An electron in a nanocrystal of cubic symmetry with 32 facets

In nm, the crystal is cut out by x + y + z ≤ 6 and 3x + y + z ≤ 11, with their images under every permutation and sign change of x, y and z. Bound the lowest eigenvalue λ of the continuum −∇² with hard walls, and the confinement energy 38.1λ/m meV for an effective mass of m = 0.2 electron masses.

Bounds are rounded outwards (lower ones down, upper ones up). Gaps, percentages and energies in meV come from the printed bounds.

facet | copies | corners | area | distance from (0, 0, 0) | copies×area/distance
x + y + z = 6 | 8 | (5/2, 5/2, 1), (1, 5/2, 5/2), (5/2, 1, 5/2) | 9√3/8 | 2√3 | 9/2
3x + y + z = 11 | 24 | (11/3, 0, 0), (11/4, 11/4, 0), (5/2, 5/2, 1), (5/2, 1, 5/2), (11/4, 0, 11/4) | 43√11/24 | √11 | 43

The volume is 18 + 473/3 = 527/3, and a ball of that volume has a lower level (Faber–Krahn), so λ ≥ 0.8176. A trial state that is constant on scaled copies of the surface gives λ ≤ π²Σ(area/distance)/(3×volume) ≈ π²×47.500/(3×175.67), at most 0.8896.

The section at height z or −z has the area S = 121/3 − 22z/3 + z²/3 for 0 ≤ z ≤ 1, 118/3 − 16z/3 − 2z²/3 for 1 ≤ z ≤ 5/2, −242/3 + 308z/3 − 74z²/3 for 5/2 ≤ z ≤ 11/4 and 242 − 132z + 18z² for 11/4 ≤ z ≤ 11/3. By Faber–Krahn in the plane it costs at least V = (2.4048255…)²π/S, so the lowest level of −f″ + Vf is a lower bound. With each slab's least V, integrate −f″ + Vf = 0.753f downwards from f(11/3) = 0:

down to z | largest S | V ≥ | −f′/f
3.6 | 0.08000 | 227 | 19.7
3.4 | 1.280 | 14.1 | 5.04
3.2 | 3.920 | 4.63 | 2.95
3 | 8.000 | 2.27 | 2.06
2.8 | 13.52 | 1.34 | 1.54
2.6 | 19.52 | 0.930 | 1.21
2.4 | 22.69 | 0.800 | 0.980
2.2 | 24.37 | 0.745 | 0.818
2 | 26.00 | 0.698 | 0.694
1.8 | 27.57 | 0.658 | 0.592
1.6 | 29.09 | 0.624 | 0.506
1.4 | 30.56 | 0.594 | 0.431
1.2 | 31.97 | 0.568 | 0.362
1 | 33.33 | 0.545 | 0.299
0.8 | 34.68 | 0.523 | 0.238
0.6 | 36.05 | 0.503 | 0.180
0.4 | 37.45 | 0.485 | 0.122
0.2 | 38.88 | 0.467 | 0.063
0 | 40.33 | 0.450 | 0.0017

With no node and f still growing at the middle, λ ≥ 0.753. Among states even under x → −x, y → −y and z → −z, Liu's Crouzeix–Raviart bound (10582 faces) puts the first two levels above 0.794 and 2.44. Given the second, Lehmann–Goerisch turns each Ritz upper bound into a lower one, here with polynomials on 64 tetrahedra:

degree | functions | lower | upper | gap/upper | time
2 | 91 | 0.824 | 0.843 | 2.3% | 20 ms
3 | 298 | 0.8300 | 0.8311 | 0.13% | 40 ms
4 | 698 | 0.83035 | 0.83065 | 0.036% | 0.1 s
6 | 2333 | 0.830463 | 0.830516 | 0.0064% | 0.6 s

With 0.830463 ≤ λ ≤ 0.830516, the energy is 158.203 to 158.214 meV, of which Faber–Krahn proves 98% and the slices 91%. The lowest level that is odd under x → −x lies in [1.69691, 1.69777], by the same method, so it is 165.04 to 165.23 meV higher.